Weighted clusters for a compass-type model on the triangular lattice, K = (1, 1)

Spins 1/2 with Pauli matrices σ = (X, Y, Z) sit on the infinite triangular lattice. Its 2D cell has one site (A), and A(1,0) is A shifted by (1,0) cells. Each cell's three bonds form two symmetry classes:
class 1, K₁ = 1: x-bond A–A(1,0) (making chains)
class 2, K₂ = 1: y-bonds A–A(0,1), A–A(1,−1) (making a connected net)
H = Σ K σᵞᵢσᵞⱼ counts each bond once. Here γ is the bond's own axis. Bound the ground-state energy per site, e.

Bounds are rounded outwards (lower ones down, upper ones up), and a tiny safety margin can shift even round values. Gaps and percentages come from the printed numbers.

Let k₁, k₂ be the means of ⟨σᵞσᵞ⟩ over each class. Then e = k₁ + 2k₂. A site's half of its bonds splits by axis into anticommuting sums, with norms (1, 2) at A. Their squares add, so e ≥ −√(1² + 2²) ≥ −2.2361.

Any state bounds e from above. These repeat a unit along the given cell vectors, perhaps with commuting or disjoint gates on top, so that interval arithmetic can evaluate them on the infinite lattice.
optimized unit | repeated by | e ≤
two unentangled spins | (1,0) (1,−2) | −2 + 10⁻⁶
two spins with 6 commuting gates exp(−iθSᶻSᶻ), one a bond, in local axes | (1,0) (1,−2) | −2.0620
one 16-site cluster | (4,0) (2,−4) | −2.0473
one 16-site cluster joined by three 4-site gates | (4,0) (2,−4) | −2.0629

For Anderson's cluster bound, spread one cell's total couplings, 1 for k₁ and 2 for k₂, over the matching terms in a cluster, to make an operator W. Averaged over its symmetry copies, ⟨W⟩ = e in the ground state, so e ≥ λ for its lowest eigenvalue λ. The weights can be tuned, and other terms added with weights that cancel over equivalent places, since neither changes that average. These are six of 48 clusters tried with tuned weights, each the best trade-off of bound and simplicity in its size range, except V, picked as a weaker contrast:
I, a triangle with two of its nine neighbours: A, A(1,0), A(0,1), A(1,1), A(−1,1)
II, a triangle with four of its nine neighbours: A, A(1,0), A(0,1), A(1,1), A(−1,1), A(−1,0), A(2,0)
III, a triangle with four of its nine neighbours and two further sites: A, A(1,0), A(0,1), A(1,1), A(−1,1), A(−1,0), A(2,0), A(2,1), A(−2,1)
IV, a triangle with six of its nine neighbours and two further sites: A, A(1,0), A(0,1), A(1,1), A(−1,1), A(−1,0), A(2,0), A(0,−1), A(2,−1), A(2,1), A(−2,1)
V, A with its six neighbours and four further sites: A, A(1,0), A(−1,0), A(0,1), A(0,−1), A(1,−1), A(−1,1), A(1,−2), A(−1,2), A(2,0), A(−2,0)
VI, a class-1 bond with its eight neighbours and four further sites: A, A(1,0), A(0,1), A(1,−1), A(−1,0), A(2,0), A(0,−1), A(1,1), A(−1,1), A(2,−1), A(−1,−1), A(2,1), A(−2,1), A(3,−1)

The table has certified lower bounds on e, with the number of free weights in brackets. The gap is from a row's best bound to the best trial state's energy, relative to that energy's magnitude, 2.0629.
cluster | sites | bonds by class | equal weights | tuned weights | added pair terms | added four-site terms | gap | seconds
I | 5 | 3+4 | −2.1107 | −2.1076 (2) | −2.0796 (6) | −2.0771 (12) | 0.69% | 0.2
II | 7 | 5+6 | −2.0902 | −2.0744 (4) | −2.0699 (18) | −2.0697 (162) | 0.33% | 1
III | 9 | 7+8 | −2.0823 | −2.0670 (6) | −2.0654 (36) | not run | 0.12% | 1
IV | 11 | 7+12 | −2.1058 | −2.0661 (8) | −2.0642 (54) | not run | 0.063% | 15
V | 11 | 6+12 | −2.1475 | −2.0886 (4) | −2.0644 (24) | not run | 0.073% | 4
VI | 14 | 11+16 | −2.0912 | −2.0647 (6) | −2.0640 (48) | not run | 0.053% | 42
On VI, tuned weights close 94% of the gap from −2.0912 and added pair terms 2.5%.

Number the sites of III from 1 to 9. Each row's terms share its weight evenly.
for | terms | equal weight | mean in a ground state of that W | tuned weight
k₁ | 1–2 | 1/7 | −0.158 | 0.24
k₁ | 1–6, 2–7 | 2/7 | −0.164 | 0.25
k₁ | 3–4, 3–5 | 2/7 | −0.158 | 0.36
k₁ | 4–8, 5–9 | 2/7 | −0.206 | 0.15
k₂ | 1–3, 2–3 | 0.5 | −0.948 | 0.88
k₂ | 1–5, 2–4 | 0.5 | −0.946 | 1.04
k₂ | 4–7, 5–6 | 0.5 | −0.957 | 0.06
k₂ | 6–9, 7–8 | 0.5 | −0.967 | 0.02
Equal weights let k₁ be −0.206 on 4–8 but −0.158 on the equivalent 1–2. Tuning gives these two terms the weights 0.075 and 0.24, and both means become −0.144 in a mixture of the tuned W's lowest states. With these rounded weights, interval Cholesky factorization proves W ≥ −2.0670, so e ≥ −2.0670.

That optimum still tells apart operators that the lattice makes equivalent. Added terms equalize the set below, the best of up to four tried, using one of the 30 further free weights.
added terms | mean beforehand | weight
Y₅Y₈, Y₄Y₉ | 0.952 | −0.105
Y₆Y₇ | 0.977 | 0.105
The eight earlier weights are now 0.223, 0.22, 0.398, 0.159, 0.989, 0.788, 0.304, −0.081. With this rounding, W ≥ −2.0659, so e ≥ −2.0659, a gain of 0.0011. The table's −2.0654 comes from a separate certificate, with all 36 free weights tuned to seven decimals.

The best lower bound is the table's entry for VI with added pair terms, whose certificate isn't printed. So −2.0640 ≤ e ≤ −2.0629. Diagonalizing 16 sites with periods (4,0) (2,−4) gives an uncertified −2.0648, which the lower bound rules out for the infinite lattice.

Retuning cluster IV, without added terms, at other values of K₂ gives these bounds, beside its uncertified means:
K₂ | e ≥ | k₁ | k₂
0.25 | −1.0256 | −0.97 | −0.12
0.5 | −1.1819 | −0.56 | −0.63
0.75 | −1.5935 | −0.22 | −0.92
1.25 | −2.5517 | −0.11 | −0.98
1.5 | −3.0426 | −0.09 | −0.99
2 | −4.0317 | −0.06 | −0.99
Used as a trial state at another K₂, the original ground state has energy e + (2k₂)(K₂ − 1), which can't be below that row's bound. Since e ≤ −2.0629, K₂ = 1.25 gives k₂ ≥ (−2.5517 + 2.0629)/0.5 ≥ −0.978 and K₂ = 0.75 gives k₂ ≤ (−1.5935 + 2.0629)/(−0.5) ≤ −0.938.